Exactly solvable pieces for the spin-1/2 Heisenberg model on a modulated dice lattice, J = (1/2, 1/4, 1, 3/4)

Spins 1/2 sit on an infinite dice lattice with a periodic pattern of couplings. Its 2D cell has twelve sites (A1 to A3, B, C1 to C6, D1, D2), and C2(−1,0) is C2 shifted by (−1,0) cells. Each cell's 24 bonds form four symmetry classes:
class 1, J₁ = 1/2: A1–C1, A1–C5, A2–C3, A2–C6, A3–C2(−1,0), A3–C4 (making three-site paths)
class 2, J₂ = 1/4: A1–D1, A1–D2(0,1), A2–D1, A2–D2(1,0), A3–D1, A3–D2 (making a connected net)
class 3, J₃ = 1: B–C1, B–C2, B–C3(0,1), B–C4(1,0), B–C5, B–C6(0,1) (making six-arm stars)
class 4, J₄ = 3/4: A1–C3(−1,1), A1–C4, A2–C1, A2–C2, A3–C5(0,−1), A3–C6 (making three-site paths)
H = Σ J Sᵢ·Sⱼ counts each bond once, with ħ = 1. Bound the ground-state energy per site, e.

Decimal bounds are rounded outwards (lower ones down, upper ones up). Gaps and percentages come from the printed numbers.

Let cₖ be the mean of ⟨S·S⟩ over class k. The classes have 1/2, 1/2, 1/2 and 1/2 bonds per site, so e = (1/4)c₁ + (1/8)c₂ + (1/2)c₃ + (3/8)c₄. An operator inequality on a small piece, averaged over its symmetry copies, constrains c₁, c₂, c₃ and c₄ in any state. Minimizing e under such constraints gives a lower bound. A piece's sites are numbered as listed, and a sum of spins shares its letter with its quantum number.

Single bonds allow −3/4 ≤ c₁, c₂, c₃, c₄ ≤ 1/4, so e ≥ −15/16, with the optimum c = (−3/4, −3/4, −3/4, −3/4).

Stars.
(a) On the four-arm star {A1, C1, C4, C5, C3(−1,1)}, K = S₂+S₃+S₄+S₅ and T = S₁+K give S₁·K = (1/2)T(T+1) − (1/2)K(K+1) − 3/8, with minimum −3/2 at (K, T) = (2, 3/2) (next −1 at (1, 1/2), then 0 at (0, 1/2)). Its bonds 1–2, 1–4 (class 1) and 1–3, 1–5 (class 4) give 2c₁ + 2c₄ ≥ −3/2, which the last optimum's −3 violates.
(b) The four-arm star {A1, C4, D1, D2(0,1), C3(−1,1)} has the levels of (a). Its bonds 1–3, 1–4 (class 2) and 1–2, 1–5 (class 4) give 2c₂ + 2c₄ ≥ −3/2, which the last optimum's −3 violates.
(c) On the six-arm star {B, C1, C2, C5, C3(0,1), C4(1,0), C6(0,1)}, K = S₂+…+S₇ and T = S₁+K give S₁·K = (1/2)T(T+1) − (1/2)K(K+1) − 3/8, with minimum −2 at (K, T) = (3, 5/2) (next −3/2 at (2, 3/2), then −1 at (1, 1/2)). Its six bonds of class 3 give 6c₃ ≥ −2, which the last optimum's −9/2 violates.
By (a), (b) and (c), e = (1/8)(2c₁ + 2c₄) + (1/16)(2c₂ + 2c₄) + (1/12)(6c₃) ≥ −3/16 − 3/32 − 1/6 = −43/96, now at c = (−1/4, −1/4, −1/3, −1/2).

Complete multipartite pieces.
(d) On the square {A1, A2, C1, D1} (opposite corners first), K = S₁+S₂, L = S₃+S₄ and T = K+L give K·L = (1/2)T(T+1) − (1/2)L(L+1) − (1/2)K(K+1), with minimum −2 at (K, L, T) = (1, 1, 0) (next −1 at (1, 1, 1)). Its bonds 1–3 (class 1), 1–4, 2–4 (class 2) and 2–3 (class 4) give c₁ + 2c₂ + c₄ ≥ −2, which the last optimum's −5/4 satisfies.
They gain nothing, as c = (−1/4, −1/4, −1/3, −1/2) still satisfies all 3 inequalities kept for these pieces. The others are 2c₁ + 2c₃ ≥ −2, from equal weights on the square {A1, B, C1, C5} (opposite corners first); and 2c₃ + 2c₄ ≥ −2, from equal weights on the square {A1, B(−1,0), C4, C3(−1,1)} (opposite corners first).

Trial states give upper bounds.
Put C1, C2, C3, C4, C5, C6, D1 and D2 down and A1, A2, A3 and B up in every cell. Then 6 of 6, 6 of 6, 6 of 6 and 6 of 6 bonds are antiparallel, so c = (−1/4, −1/4, −1/4, −1/4) and e ≤ −5/16 = −0.3125.
On each antiparallel bond, with i up and j down, now apply exp(−2iθ SˣᵢSʸⱼ), and write s = sin θ, u = cos θ. These gates commute, and a partner of spin S shortens a site's mean spin by u^(2S). Summing 2S over a site's partners gives m = 6 (A1, A2, A3, B) and 3 (C1, C2, C3, C4, C5, C6, D1, D2). With g = uᵐ⁻¹, a gated bond's ⟨S·S⟩ is multiplied by gᵢgⱼ + s(gᵢ + gⱼ):
  c₁ = −(1/4)u⁷ − (1/4)su² − (1/4)su⁵
  c₂ = −(1/4)u⁷ − (1/4)su² − (1/4)su⁵
  c₃ = −(1/4)u⁷ − (1/4)su² − (1/4)su⁵
  c₄ = −(1/4)u⁷ − (1/4)su² − (1/4)su⁵
At s = 0.24, c ≈ (−0.3114, −0.3114, −0.3114, −0.3114) and e ≤ −0.3892.

Each row keeps the pieces above it, except in the last column. Gaps run from the exact fractions above to the −0.3892 of the gated state, relative to its magnitude.
pieces added | inequalities kept for these pieces (the strongest for each left side) | e ≥ | gap | e ≥ from these and single bonds
single bonds | 8 | −0.9375 | 141% | −0.9375
stars | 20 | −0.4480 | 15% | −0.4480
complete multipartite pieces | 3 | −0.4480 | 15% | −0.6250
The last column also rests on:
  for complete multipartite pieces, e = (1/16)(c₁ + 2c₂ + c₄) + (3/32)(2c₁ + 2c₃) + (5/32)(2c₃ + 2c₄) ≥ −1/8 − 3/16 − 5/16 = −5/8
Of the inequalities kept in all rows together, 17 aren't printed above, as no bound in the table needs them.

So −0.4480 ≤ e ≤ −0.3892. The gated state leaves slack 0.2544 in (a), 0.2544 in (b) and 0.1316 in (c). Multiplied by 1/8, 1/16 and 1/12, that is 54%, 27% and 19% of the gap of 0.0588. With e ≤ −0.3892, single bonds and the lettered inequalities force c₁ ≤ 0.235; −0.334 ≤ c₃ ≤ −0.215; c₄ ≤ 0.138.

Varying J₄ alone also uses:
  2c₄ ≥ −1, from equal weights on the two-arm star {A1, C4, C3(−1,1)}
  2c₁ + c₂ ≥ −5/4, from equal weights on the three-arm star {A1, C1, C5, D1}
  2c₁ + 2c₂ + 2c₄ ≥ −2, from equal weights on the six-arm star {A1, C1, C4, C5, D1, D2(0,1), C3(−1,1)}
The bound is then a broken line:
J₄ | optimal c | e ≥
0 to 1/2 | (−1/2, −1/4, −1/3, −1/4) | −31/96 − (1/8)J₄
1/2 to 2 | (−1/4, −1/4, −1/3, −1/2) | −25/96 − (1/4)J₄